Confining the equilibrium size of ¹Σ⁺ in two electrons on three charges 2/3 (line with spacings R and 5R/4)

Two electrons move in the continuum around fixed point charges: X(1), X(2) and X(3) lie on a line in that order, with spacings R and 5R/4. In atomic units Ĥ = h₁ + h₂ + 1/r₁₂ + C/R, with h = −∇²/2 − (2/3)/r_X(1) − (2/3)/r_X(2) − (2/3)/r_X(3). Here C/R is the centres' exact repulsion, so C is (4/9)/1 + (4/9)/1.25 + (4/9)/2.25 ≈ 0.998. The point group is C∞v, of whose rotations about the z axis only multiples of 45° are used to sort the states. E(R) is the lowest level in ¹Σ⁺ (totally symmetric). Where is its minimum, with the shape held fixed?

Bounds are rounded outwards (lower ones down, upper ones up), C is rounded down in the bound for small R, and each chord's constant term comes from its rounded slope. Gaps and percentages come from the printed numbers, and the gaps are rounded up.

At each size, h is replaced by certified lower bounds on its levels, and 1/r₁₂ by the smaller (Q r₁₂ Q)⁻¹ on a set Q of orbital pairs. That is Bazley's lower bound on E, and it also gives a ρ below the next level. A normalized ψ of K correlated Gaussians gives the upper bound λ, with residual r = (Ĥ − λ)ψ. For a shift c that makes Ĥ + c positive, (Ĥ − E)(Ĥ − ρ)/(Ĥ + c) ≥ 0. This weighted form of Temple's inequality puts E within the gap μ(ρ + c)/(ρ − λ) of λ, for a certified μ ≥ ⟨r|(Ĥ + c)⁻¹|r⟩, rounded up far enough to cover the rounding of λ. An uncertified scan with a small basis locates the well and guides the choice of sizes. At R = 1.4, where ρ = −0.430 and c = 2.238:

K | λ | weighted gap
8 | −0.714 | 0.0196·1.808/0.284 ≤ 0.125
16 | −0.7206 | 0.00479·1.808/0.2906 ≤ 0.0299
32 | −0.72224 | 0.000985·1.808/0.29224 ≤ 0.00610
64 | −0.722564 | 0.000119·1.808/0.292564 ≤ 0.000736
128 | −0.7226033 | 1.02×10⁻⁵·1.808/0.2926033 ≤ 0.0000631
256 | −0.72260652 | 1.05×10⁻⁶·1.808/0.29260652 ≤ 0.00000649

The well's lowest upper bound is U = −0.72260652, at R = 1.4. Other sizes, each with its own c, can do with fewer Gaussians where they lie well above that:

R | Bazley | ρ | K | λ | weighted gap | best lower bound L | seconds
0.45 | −0.0621 | 0.492 | 8 | −0.028 | 0.0161·3.776/0.520 ≤ 0.117 | −0.0621 | 5.1
0.95 | −0.6892 | −0.294 | 32 | −0.67017 | 0.000702·2.516/0.37617 ≤ 0.00470 | −0.67487 | 5.8
1.25 | −0.7325 | −0.396 | 128 | −0.7189582 | 9.35×10⁻⁶·1.936/0.3229582 ≤ 0.0000561 | −0.7190143 | 13
1.355 | −0.7352 | −0.420 | 256 | −0.72235264 | 1.09×10⁻⁶·1.834/0.30235264 ≤ 0.00000662 | −0.72235926 | 29
1.383 | −0.7358 | −0.427 | 256 | −0.72258256 | 1.14×10⁻⁶·1.802/0.29558256 ≤ 0.00000695 | −0.72258951 | 28
1.387 | −0.7353 | −0.427 | 256 | −0.7225954 | 2.25×10⁻⁶·1.804/0.2955954 ≤ 0.0000138 | −0.7226092 | 22
1.4 | −0.7353 | −0.430 | 256 | −0.72260652 | 1.05×10⁻⁶·1.808/0.29260652 ≤ 0.00000649 | −0.72261301 | 29
1.407 | −0.7356 | −0.432 | 256 | −0.72259251 | 9.44×10⁻⁷·1.79/0.29059251 ≤ 0.00000582 | −0.72259833 | 35
1.427 | −0.7349 | −0.434 | 256 | −0.72247937 | 1.07×10⁻⁶·1.777/0.28847937 ≤ 0.00000660 | −0.72248597 | 36
1.5 | −0.7330 | −0.446 | 128 | −0.7212448 | 1.14×10⁻⁵·1.719/0.2752448 ≤ 0.0000712 | −0.7213160 | 9.6
1.77 | −0.7186 | −0.478 | 64 | −0.709150 | 0.000147·1.549/0.231150 ≤ 0.000986 | −0.710136 | 6.8
2.9 | −0.6354 | −0.511 | 16 | −0.6288 | 0.00652·1.216/0.1178 ≤ 0.0674 | −0.6354 | 5.2
6 | −0.5194 | −0.481 | 8 | −0.5111 | 0.0126·1.103/0.0301 ≤ 0.4618 | −0.5194 | 5.1
13 | −0.4725 | −0.465 | 8 | −0.4701 | 0.00283·1.189/0.0051 ≤ 0.6598 | −0.4725 | 4.9

Scaling lengths by R turns R²Ĥ into a kinetic energy plus R times a fixed potential, so R²E is concave and lies above its chords. Between sizes a and b, R²(E − U) is therefore at least its own chord less |U|(R − a)(b − R). Give each size with L > U the reach w = R√((L − U)/|U|), rounded down. By Cauchy–Schwarz, E stays above U between two sizes whose reaches add up to more than the step between them:

R | L − U | w | w + next w, against the step
0.45 | 0.66050652 | 0.43 | 0.674 > 0.5
0.95 | 0.04773652 | 0.244 | 0.3321 > 0.3
1.25 | 0.00359222 | 0.0881 | 0.1131 > 0.105
1.355 | 0.00024726 | 0.025 | 0.03171 > 0.028
1.383 | 0.00001701 | 0.00671 | —
1.387 | −0.00000268 | no reach | —
1.4 | −0.00000649 | no reach | —
1.407 | 0.00000819 | 0.00473 | 0.02313 > 0.02
1.427 | 0.00012055 | 0.0184 | 0.0817 > 0.073
1.5 | 0.00129052 | 0.0633 | 0.2953 > 0.27
1.77 | 0.01247052 | 0.232 | 1.232 > 1.13
2.9 | 0.08720652 | 1 | 4.18 > 3.1
6 | 0.20320652 | 3.18 | 10.82 > 7
13 | 0.25010652 | 7.64 | —

For small R, uniting the centres and dropping the electrons' repulsion (1s², charge 2) gives E ≥ −4 + 0.9975/R, which is at least −0.68 up to R = 0.3. Its reach there is 0.0728, and 0.5028 > 0.15 joins it to R = 0.45. For large R, the lowest level of h is above −0.3153 at R = 13 and never falls on stretching (Lieb and Simon), so from there on E ≥ −0.6306 > U. Over all R, then, E is lowest between R = 1.383 and 1.407 (±0.86%). The chords there, rounded down to R²E ≥ 1.39918304 − 2.01104270R, 1.40395929 − 2.01448628R and 1.41759086 − 2.02422312R, keep E above −0.7226093, −0.7226269 and −0.7226132, so that minimum is in [−0.7226269, −0.72260652]. The minimum is between 0.27816207 and 0.2781825 below separated centres with one 1s electron on a charge 2/3 and one 1s electron on another charge 2/3 (−2/9 − 2/9 = −4/9), a depth known to ±0.0037%. Other ways of breaking up, or of changing shape, may lie lower. Bazley's bounds alone first exceed U at R = 0.95 and 1.77, going outwards.